Frustrating spins 1/2 on a ring of 3 linked tetrahedra

All 12 sites have spin s = 1/2. H = Σ J Sᵢ·Sⱼ over 21 bonds:
J = 1 on 1–2, 1–3, 1–4, 5–8, 6–8, 7–8, 9–10, 9–11, 10–12, 11–12
J = −1 on 1–12, 4–5, 8–9
J = x on 2–3, 2–4, 3–4, 5–6, 5–7, 6–7, 9–12, 10–11
As x rises from 0, bound the first point x* at which the ground state's total spin changes.

Bounds are rounded outwards (lower ones down, upper ones up), and the intercepts and slopes of the states' lines are rounded up. Percentages come from the printed bounds.

Write H = A + xB. For x ≤ 0, Lieb–Mattis applies to the sublattices {1,8,9,12} and {2…7,10,11}, of spins 4×1/2 = 2 and 8×1/2 = 4, so S = 2. Let E be the lowest energy with S = 2, and F that of the other 6 sectors. Certified diagonalization (<0.1 s) gives, at x = 0:
S | multiplets | energy ≥ | slope ⟨B⟩ ≤
0 | 132 | −4.466 | 1.513
1 | 297 | −4.672 | 1.674
2 | 275 | −4.837 | 1.987
3 | 154 | −3.773 | 1.984
4 | 54 | −2.083 | 1.998
5 | 11 | −0.251 | 2.001
The one sector left out has energy ≥ 1.749.

Split B into solvable pieces, with S(…) summing spins:
  0.5 S(2,3,4)² ≥ 0.5×(1/2)×(3/2) = 0.375; likewise S(5,6,7)²
  S₉·S₁₂ ≥ −(1/2)×(1/2 + 1) = −0.75
  S₁₀·S₁₁ ≥ −(1/2)×(1/2 + 1) = −0.75
Subtract the squares' s(s+1) terms, 3×0.75 = 2.25. So B ≥ 2×0.375 − 0.75 − 0.75 − 2.25 = −3. By Weyl, F ≥ −4.672 − 3x while E's state at x = 0 gives E ≤ −4.836 + 1.987x, so x* ≥ 0.164/4.987 ≥ 0.0328.

E and F are concave, so they lie above their chords and below their states' lines ⟨A⟩ + x⟨B⟩. The spin holds while one of E's lines is under F's chords, and has changed once one of F's lines is under E's chords. A coarse scan first finds the spin changed at x = 0.5, so start there.
x = 0.5: E ≥ −3.847 with line −4.83 + 1.968x, and F ≥ −4.29 (S = 0) with line −3.95 − 0.677x.
  −4.836 + 1.987x minus F's chord is −0.164 at 0 and 0.4475 at 0.5, so x* ≥ 0.5×0.164/0.6115 ≥ 0.13.
  −3.95 − 0.677x minus E's chord is 0.887 at 0 and −0.4415 at 0.5, so x* ≤ 0.5×0.887/1.3285 ≤ 0.34.
x = 0.2: E ≥ −4.44 with line −4.835 + 1.983x, and F ≥ −4.356 (S = 1) with line −4.649 + 1.467x.
  [0, 0.2] is safe: at worst, at 0.2, −4.438 < −4.356.
  −4.836 + 1.987x minus F's chord is −0.0826 at 0.2 and 0.4475 at 0.5, so x* ≥ 0.2 + 0.3×0.0826/0.5301 ≥ 0.246.
  −3.95 − 0.677x minus E's chord is 0.3546 at 0.2 and −0.4415 at 0.5, so x* ≤ 0.2 + 0.3×0.3546/0.7961 ≤ 0.334.
x = 0.3: E ≥ −4.242 with line −4.835 + 1.98x, and F ≥ −4.217 (S = 1) with line −4.613 + 1.324x.
  [0.2, 0.3] is safe: at worst, at 0.3, −4.241 < −4.217.
  −4.835 + 1.98x minus F's chord is −0.024 at 0.3 and 0.445 at 0.5, so x* ≥ 0.3 + 0.2×0.024/0.469 ≥ 0.310.
x = 0.35: E ≥ −4.1425 with line −4.8343 + 1.9771x, and F ≥ −4.2128 (S = 0) with line −4.1181 − 0.2703x.
  −4.8343 + 1.9771x minus F's chord is −0.02417 at 0.3 and 0.070485 at 0.35, so x* ≥ 0.3 + 0.05×0.02417/0.094655 ≥ 0.3127.
  −4.1181 − 0.2703x minus E's chord is 0.04281 at 0.3 and −0.070205 at 0.35, so x* ≤ 0.3 + 0.05×0.04281/0.113015 ≤ 0.3190.
x = 0.315: E ≥ −4.2117 with line −4.8348 + 1.9786x, and F ≥ −4.2085 (S = 1) with line −4.3625 + 0.4893x.
  [0.3, 0.315] is safe: at worst, at 0.315, −4.211 < −4.209.
  −4.8348 + 1.9786x minus F's chord is −0.003041 at 0.315 and 0.07051 at 0.35, so x* ≥ 0.315 + 0.035×0.003041/0.073551 ≥ 0.3164.
  −4.3625 + 0.4893x minus E's chord is 0.0033295 at 0.315 and −0.048745 at 0.35, so x* ≤ 0.315 + 0.035×0.0033295/0.0520745 ≤ 0.3173.

So 0.3164 ≤ x* ≤ 0.3173. The width is 0.28% of the lower end, and Weyl's bound reached 10% of that end. To first order in x, S = 1 would cross at (−4.672 + 4.837)/(1.987 − 1.674) ≈ 0.527. Classical spins start to cant near 0.333. Further diagonalization finds a ground state with S = 1 at x = 0.318; S = 0 at x = 0.5, 1, 1.5, 2, 3, 5 and 10.